Weighted Anderson clusters for a spin-½ Heisenberg branched chain with four sites and one pendant spin per cell

Each cell n ∈ ℤ has spins aₙ, bₙ, cₙ and dₙ of length ½ (ħ = 1), and

H = Σₙ [aₙ·bₙ + 0.5 aₙ·aₙ₊₁ + bₙ·cₙ + cₙ·dₙ].

Bound the ground-state energy per cell, e, by sharing each coupling among its copies in a finite cluster, equally and then optimally.

Gaps and percentage ranges come from the printed, rounded bounds, and the ranges are rounded outwards (lower ends down, upper ends up).

If the translates of K add up to H, then e is at least K's lowest level. All bounds are verified and rounded outwards. On the consecutive sites a₁, b₁, c₁, d₁, a₂ (written a₁…a₂), equal shares give

K = a₁·b₁ + (1/2) a₁·a₂ + b₁·c₁ + c₁·d₁.

The sectors of K begin at −1.692 for total spin ½ (5 multiplets), −0.860 for 3/2 (4) and 0.875 for 5/2 (1). So e ≥ −1.692.

On a₁…c₂, equal shares give

K = (1/2) (a₁·b₁ + a₂·b₂ + a₁·a₂ + b₁·c₁ + b₂·c₂) + c₁·d₁.

The sectors of K begin at −1.7561 for total spin ½ (14 multiplets), −1.222 for 3/2 (14), −0.332 for 5/2 (6) and 0.875 for 7/2 (1). So e ≥ −1.757.

The lowest multiplet has ⟨a₁·b₁⟩ = −0.54 and ⟨a₂·b₂⟩ = −0.37; ⟨b₁·c₁⟩ = −0.18 and ⟨b₂·c₂⟩ = −0.59. To first order, moving part of a positive coupling to a copy with a higher mean raises the level, though the joint optimum need not follow this for every copy. Optimizing and rounding gives

K = 0.7 a₁·b₁ + 0.3 a₂·b₂ + 0.5 a₁·a₂ + 0.85 b₁·c₁ + 0.15 b₂·c₂ + c₁·d₁.

The sectors of K begin at −1.688 for total spin ½, −1.405 for 3/2, −0.618 for 5/2 and 0.875 for 7/2. So e ≥ −1.688.

Matrix-product states of bond dimension χ give e ≤ −1.551 (χ = 2), −1.631 (χ = 4), −1.6472 (χ = 8) and −1.6474 (χ = 16 to 48). For 13 of the 30 clusters tried, picked by their results, the table has the lower bound with equal shares, that level's total spin, and the bound with optimized shares. A gap is the distance to −1.6474 as a fraction of |e| ≈ 1.6474.

cluster | spins | states | equal shares | total spin | gap | optimized | gap | time
a₁…a₂ | 5 | 32 | −1.692 | ½ | 2.7% | −1.692 | 2.7% | 0.01 s
d₁…a₃ | 6 | 64 | −1.692 | degenerate | 2.7% | −1.692 | 2.7% | 0.01 s
a₁…c₂ | 7 | 128 | −1.757 | ½ | 6.7% | −1.688 | 2.5% | 0.04 s
a₁…d₂ | 8 | 256 | −1.688 | 0 | 2.5% | −1.688 | 2.5% | 0.01 s
a₁…a₃ | 9 | 512 | −1.670 | ½ | 1.4% | −1.6542 | 0.41% | 0.05 s
b₁…b₃ | 9 | 512 | −1.747 | ½ | 6.0% | −1.692 | 2.7% | 0.03 s
c₁…c₃ | 9 | 512 | −1.794 | ½ | 8.9% | −1.688 | 2.5% | 0.06 s
d₁…d₃ | 9 | 512 | −1.688 | ½ | 2.5% | −1.688 | 2.5% | 0.02 s
d₁…a₄ | 10 | 1024 | −1.670 | degenerate | 1.4% | −1.6542 | 0.41% | 0.1 s
a₁…c₃ | 11 | 2048 | −1.701 | ½ | 3.3% | −1.6538 | 0.39% | 0.2 s
a₁…d₃ | 12 | 4096 | −1.666 | 0 | 1.1% | −1.6538 | 0.39% | 0.3 s
a₁…a₄ | 13 | 8192 | −1.663 | ½ | 0.95% | −1.6499 | 0.15% | 0.4 s
d₁…a₅ | 14 | 16384 | −1.663 | degenerate | 0.95% | −1.6499 | 0.15% | 0.8 s

So −1.6499 ≤ e ≤ −1.6474. The lower bound comes from the row a₁…a₄, by a separate certificate that is not printed. Optimized, a₁…a₃ already beats the −1.663 of 13 spins with equal shares. The cluster b₁…b₃, which cuts a₁·b₁, a₁·a₂ on the left and a₃·a₄, b₃·c₃ on the right, leaves an optimized gap of 0.0446, which is 6.6 times the 0.0068 of a₁…a₃, which cuts a₀·a₁ on the left and a₃·b₃, a₃·a₄ on the right. On a₁…c₃ optimizing gains 0.0472. With the rest kept equal, reweighting aₙ·bₙ, bₙ·cₙ and cₙ·dₙ alone recovers over 99.9% of the unrounded gain; aₙ·aₙ₊₁ alone, 5% (separate gains need not add up).

On a₁…a₄, the rounded shares below, listed from left to right, prove e ≥ −1.6501. This cluster's −1.6499 in the table above uses the shares before rounding. At the optimum, some state of the lowest level gives all copies of a term one mean. The means are uncertified.

term | copies' means at equal shares | new shares | common mean at the optimum | trial state
aₙ·bₙ | −0.66, −0.64, −0.57 | 0.03, 0.5, 0.47 | −0.638 | −0.643
aₙ·aₙ₊₁ | −0.13, −0.13, −0.32 | 0.13, 0.25, 0.12 | −0.147 | −0.132
bₙ·cₙ | −0.26, −0.26, −0.30 | 0.03, 0.49, 0.48 | −0.267 | −0.264
cₙ·dₙ | −0.68, −0.67, −0.65 | 0.02, 0.5, 0.48 | −0.671 | −0.675

The classical energy is −0.875, so fluctuations deepen it by 88.2 to 88.6%. Linear spin-wave theory gives −1.5074, above [−1.6499, −1.6474].

With coupling J on aₙ·bₙ, bₙ·cₙ and cₙ·dₙ, the cluster a₁…c₂ has these rounded best shares. The upper bounds use χ ≤ 16.

J | equal-share bound | shares of aₙ·bₙ | bₙ·cₙ | e ≥ | e ≤
0.25 | −0.683 | 0.25, 0 | 0.25, 0 | −0.648 | −0.519
0.5 | −1.016 | 0.35, 0.15 | 0.45, 0.05 | −0.959 | −0.873
1.5 | −2.551 | 1, 0.5 | 1.25, 0.25 | −2.469 | −2.444
2 | −3.365 | 1.5, 0.5 | 1.75, 0.25 | −3.265 | −3.246